Sums of squares for the gap of a 6-state chain with a matrix-product ground state

On an infinite chain with the states |0⟩, |1⟩, |2⟩, |3⟩, |4⟩, |5⟩, Ω has amplitudes ⋯A(s₁)A(s₂)⋯, where
A(0) = [[0,0,0], [1,0,0], [0,1,0]]
A(1) = [[2,0,0], [0,1,0], [0,0,0]]
A(2) = [[0,0,1], [0,0,0], [0,0,0]]
A(3) = [[0,0,0], [0,2,0], [0,0,0]]
A(4) = [[0,0,0], [0,0,0], [0,1,0]]
A(5) = [[0,1,0], [0,0,0], [2,0,0]]
In H = Σhᵢ, each h projects 2 adjacent sites on the kernel of their density matrix in Ω. Bound the bulk gap Δ.

All bounds are rounded outwards (lower ones down, upper ones up). The percentage width comes from the printed bounds, as does the factor after “at least”, which is rounded down.

The entries of A(s₁)A(s₂) give the 2-site states that occur in Ω:
(1,1): 4|11⟩ + 2|25⟩ + |50⟩
(1,2): 2|15⟩ + |20⟩ + |24⟩ + |51⟩ + 2|53⟩
(1,3): 2|12⟩
(2,1): 2|01⟩ + |10⟩ + 2|30⟩
(2,2): |05⟩ + |11⟩ + 2|13⟩ + 2|31⟩ + 4|33⟩
(2,3): |02⟩
(3,1): |00⟩ + |40⟩ + 4|51⟩
(3,2): |01⟩ + 2|03⟩ + |41⟩ + 2|43⟩ + 2|55⟩
(3,3): 2|52⟩
They span 9 of 36 dimensions. Products of length 2 span all 3×3 matrices and 3 sites have exactly 9 zero-energy states. So on any longer stretch those differ only by their end indices, and Ω is the infinite chain's only one. The range of h, split into the parts P that it does not mix, is the orthogonal complement, spanned by these vectors:
P₁: |04⟩; |14⟩; |21⟩; |22⟩; |23⟩; |32⟩; |34⟩; |35⟩; |42⟩; |44⟩; |45⟩; |54⟩
P₂: |00⟩ − |40⟩; |15⟩ − |53⟩; |20⟩ − |24⟩; |15⟩ − |20⟩ − |24⟩; 2|00⟩ + |20⟩ + 2|40⟩ − |51⟩
P₃: |03⟩ − |43⟩; |03⟩ − |55⟩; |01⟩ − |30⟩ − |41⟩; |01⟩ − |03⟩ − |30⟩ + |41⟩; 2|10⟩ − |30⟩
P₄: |13⟩ − |31⟩; |13⟩ + |31⟩ − |33⟩; 2|05⟩ − |13⟩; |25⟩ − 2|50⟩; |05⟩ − |11⟩ + 2|25⟩

The transfer map E(X) = ΣA(s)XA(s)ᵀ is [[4,1,1], [1,5,0], [4,2,0]] on X₁₁,X₂₂,X₃₃ and [[2,0,0], [1,0,0], [2,0,0]] on X₁₂,X₂₃,X₃₁ (likewise transposed). From x⁴(x − 2)²(x − 6)(x² − 3x − 3) = 0 its top eigenvalue is λ = 6, with left eigenvector L = diag(6, 8, 1) and right R = diag(1, 1, 1). The next in modulus is 3.79, so the correlation length is 2.18.

One site has density matrix [[9,0,0,0,1,0], [0,32,0,16,0,0], [0,0,6,0,0,0], [0,16,0,32,0,0], [1,0,0,0,1,0], [0,0,0,0,0,10]]/90. A single mode Σₓe^(ikx)(Oₓ − ⟨O⟩)Ω is orthogonal to Ω, so Δ is at most its energy f/S, where f and S are the Fourier sums over all x of ⟨O₀†HOₓ⟩ and of the connected Cₓ = ⟨O₀†Oₓ⟩. The 9 best distinct bounds from the |s⟩⟨t|, with k the best multiple of π/2 or π/3 for each O:
O | ⟨O⟩ | C₀, C₁, C₂ | f | k | S | Δ ≤
|0⟩⟨0| | 1/10 | 9/100, −11/1350, −19/5400 | 0.10855 − 0.059889 cos k | π/3 | 0.089720 | 0.877
|1⟩⟨0| | 0 | 1/10, 4/135, 4/405 | 0.0982 + 0.0110 cos k | 0 | 17/90 | 0.579
|1⟩⟨1| | 16/45 | 464/2025, 134/2025, 44/2025 | 0.267 + 0.0562 cos k | 0 | 0.492 | 0.657
|1⟩⟨3| | 8/45 | 656/2025, 56/2025, 4/225 | 0.4855 − 0.05613 cos k | 0 | 0.4757 | 0.903
|1⟩⟨5| | 0 | 1/9, 1/45, 1/135 | 0.124 + 0.00848 cos k | 0 | 8/45 | 0.746
|2⟩⟨2| | 1/15 | 14/225, −1/225, 2/675 | 0.05355 | π | 58/765 | 0.707
|3⟩⟨0| | 0 | 1/10, 0, 0 | 0.1171 − 0.04647 cos k | 0 | 1/10 | 0.707
|3⟩⟨3| | 16/45 | 464/2025, 224/2025, 16/225 | 0.188 + (32/7155) cos k | 0 | 0.836 | 0.231
|5⟩⟨1| | 0 | 16/45, 1/45, 1/135 | 0.366 − 0.000132 cos k | 0 | 19/45 | 0.867
Optimizing a plane wave of one tensor B that replaces the A's on 1, 2 sites (45, 270 parameters, 0.2 s) gives Δ ≤ 0.0816, 0.0778 at k = 0.

Lower bounds. Let εₘ be the least nonzero level of m consecutive terms with open ends. Terms more than 1 apart commute, so their products are ≥ 0, and ‖h‖ ≤ 1. Squaring the block and adding its translates, as Knabe did, then gives Δ ≥ (mεₘ − 1)/(m − 1), which no length below makes positive. More flexibly, a semidefinite program makes Σᵢⱼhᵢhⱼ/(m − |i − j|) − γΣhᵢ/m + Y⊗1 − 1⊗Y ≥ 0 on the block, where Y acts on the excited states of m − 1 terms, within each class of strings that they connect. Over all translates Y cancels and only distant products are missing, so H² ≥ γH and Δ ≥ γ.
m | largest matrix | εₘ ≥ | unknowns in Y | γ | seconds
2 | 44 | 0.2890 | 57 | fails (≈ −0.047) | 0.2
3 | 264 | 0.2276 | 2898 | 0.0711 | 18

What mattered at m = 3. Each version of that inequality is limited by a worst block state (uncertified), whose products at distance 0, 1, … add up to about the best γ, in units of its energy. With Y = 0 it has 26, 51, 23% of its energy on successive terms, whereas Y forces equal shares.
version | % of its energy in the leading parts of h | products by distance | γ
Y = 0 | P₂: 38, P₃: 33, P₄: 25, P₁: 4 | 1.000, −1.165, 0.028 | none
no products beyond distance 1 | P₃: 39, P₂: 32, P₄: 27, P₁: 2 | 1.000, −1.004 | none
full | P₃: 39, P₂: 33, P₄: 27, P₁: 1 | 1.0000, −0.9616, 0.0327 | 0.0711
The best trial state puts 1, 32, 38, 29% of its energy in P₁, P₂, P₃, P₄.

So 0.0711 ≤ Δ ≤ 0.0778, a width of 8.6% of the upper bound. The level ε₃ exceeds Δ by a factor of at least 2.9. A ring of 5 sites has gap 0.0793 (uncertified), but these bounds are for the infinite chain.